Certifying the spin gap of a C₁₂H₁₂ hydrocarbon with one heptagon in the Hubbard model

The molecule is C₁₂H₁₂, with the SMILES C=CC1=CC=CC=C(C=C)C1=C. Its 12 carbons, numbered in that order, have one π orbital each, and the 12 bonds are 1–2–…–10, 11–12, 3–11 and 8–11. The Hamiltonian is H = −t Σ hᵢⱼ + U Σ nᵢ↑nᵢ↓, where hᵢⱼ = Σσ (c†ᵢσ cⱼσ + h.c.) hops along a bond. Here t = 1 and U = 2, so energies are in units of t.

For 12 π electrons in this finite lattice model, E(S) is the lowest energy with total spin S. Which spin lies lowest, and by how much?

Bounds are rounded outwards (lower ones down, upper ones up). Gaps and percentages come from the rounded numbers.

The Hückel levels are −2.286, −1.683, −1.504, −1, −0.831, −0.176, 0.285, 0.746, 1, 1.310, 1.919 and 2.220, so 12 free electrons close a shell below a gap of 0.461. Atom by atom, the frontier orbitals are (0.31, 0.05, −0.30, −0.22, 0.26, 0.26, −0.22, −0.30, 0.05, 0.31, 0.11, 0.62) at −0.176 and (0.42, −0.12, −0.39, 0.23, 0.32, −0.32, −0.23, 0.39, 0.12, −0.42, 0, 0) at 0.285. The odd ring on atoms 3, 4, 5, 6, 7, 8 and 11 puts the graph outside Lieb's theorem. The table has the first four of the seven possible spins.

S | multiplets | free electrons | E(S) ≤ (Lanczos vector)
0 | 226,512 | −14.96 | −9.910
1 | 382,239 | −14.50 | −9.647
2 | 196,625 | −12.92 | −8.533
3 | 44,044 | −10.92 | −7.273

The trial states suggest Δ = E(1) − E(0) ≈ 0.263, but a positive lower bound on Δ needs a lower bound on E(1) above −9.910. We minimize ⟨H⟩ over moments for which ⟨A†B⟩ is a positive semidefinite matrix, and verify the dual solution in interval arithmetic. The sector enters as ⟨A†Z⟩ = 0 for Z = Σnᵢ − 12 and the total Sᶻ − S and S⁺, which annihilate a multiplet's top state. Moments are averaged over the symmetry (1↔10, 2↔9, 3↔8, 4↔7, 5↔6). Rung 0 draws A and B from 1, cᵢσ, nᵢ, nᵢ↑nᵢ↓, cᵢ↑cᵢ↓ and the spins Sᵢ, and each later rung adds a family, all together with adjoints, spin-rotated images and i ↔ j.

rung | added | moments | seconds | E(0) ≥ | E(1) ≥ | Δ ≥ | Δ ≤
0 | – | 261 and 474 | 0.5 | −14.872 | −14.470 | −4.560 | 5.225
1 | nᵢ↓cᵢ↑ on the 12 atoms | 364 and 680 | 1.0 | −10.544 | −10.177 | −0.267 | 0.897
2 | Sᶻᵢcⱼ↑ + S⁻ᵢcⱼ↓ on the 12 bonds | 734 and 1442 | 4.7 | −10.197 | −9.885 | 0.025 | 0.550
3 | Sᶻᵢcₖ↑ + S⁻ᵢcₖ↓ on the 15 pairs i, k two bonds apart | 1510 and 3138 | 19 | −10.090 | −9.825 | 0.085 | 0.443
4 | c†ᵢσ cⱼσ′ and cᵢσ cⱼσ′ on the 12 bonds | 1886 and 4129 | 38 | −10.083 | −9.818 | 0.092 | 0.436

Rung 2 is the first to prove Δ > 0, and the last bracket is 131% as wide as the expected gap. For the other spins, rung 1 without the condition on S⁺ gives E(S) ≥ −9.181 for all S ≥ 2. So the ground state is a singlet, and these bounds put every other spin at least 0.092 higher. The differences of each rung's two lower bounds, 0.367, 0.312, 0.265 and 0.265 from rung 1 on, are only estimates. At rung 2, a rotation-invariant mixture with only ⟨S²⟩ ≥ 2 has 734 moments and gives E(1) ≥ −10.205, a loss of 0.320. Keeping Sᶻ = 1 but dropping the condition on S⁺ gives −9.885, with no loss at these digits.

Some uncertified moments at rung 4, beside the symmetry-averaged trial states', are:

moment | S = 0, optimum | S = 0, trial | S = 1, optimum | S = 1, trial
⟨Sᶻ₁⟩ | 0.000 | 0.000 | 0.170 | 0.187
⟨Sᶻ₂⟩ | 0.000 | 0.000 | −0.028 | −0.052
⟨Sᶻ₃⟩ | 0.000 | 0.000 | 0.132 | 0.167
⟨Sᶻ₄⟩ | 0.000 | 0.000 | 0.040 | 0.008
⟨Sᶻ₅⟩ | 0.000 | 0.000 | 0.086 | 0.094
⟨Sᶻ₁₁⟩ | 0.000 | 0.000 | −0.037 | −0.067
⟨Sᶻ₁₂⟩ | 0.000 | 0.000 | 0.238 | 0.260
⟨h₁₂⟩ | 1.548 | 1.602 | 1.449 | 1.478
⟨h₂₃⟩ | 0.915 | 0.855 | 1.000 | 0.993
⟨h₃₄⟩ | 1.225 | 1.323 | 0.972 | 0.915
⟨h₃,₁₁⟩ | 0.794 | 0.735 | 0.883 | 0.877
⟨h₄₅⟩ | 1.108 | 1.014 | 1.314 | 1.417
⟨h₅₆⟩ | 1.266 | 1.371 | 1.004 | 0.896
⟨h₁₁,₁₂⟩ | 1.444 | 1.531 | 1.272 | 1.302
electrons per orbital at −0.831 | 1.893 | 1.892 | 1.860 | 1.884
electrons per orbital at −0.176 | 1.619 | 1.794 | 1.078 | 1.004
electrons per orbital at 0.285 | 0.344 | 0.174 | 0.888 | 0.987
electrons per orbital at 0.746 | 0.130 | 0.130 | 0.172 | 0.115

For other values of U the first rungs give these lower bounds on Δ.

U | E(0) ≤ | E(1) ≤ | difference | rung 1 | rung 2
1 | −12.184 | −11.839 | 0.345 | 0.159 | 0.257
4 | −6.769 | −6.600 | 0.169 | −0.823 | −0.272
8 | −3.867 | −3.772 | 0.095 | −0.922 | −0.334
16 | −2.014 | −1.964 | 0.050 | −0.618 | −0.211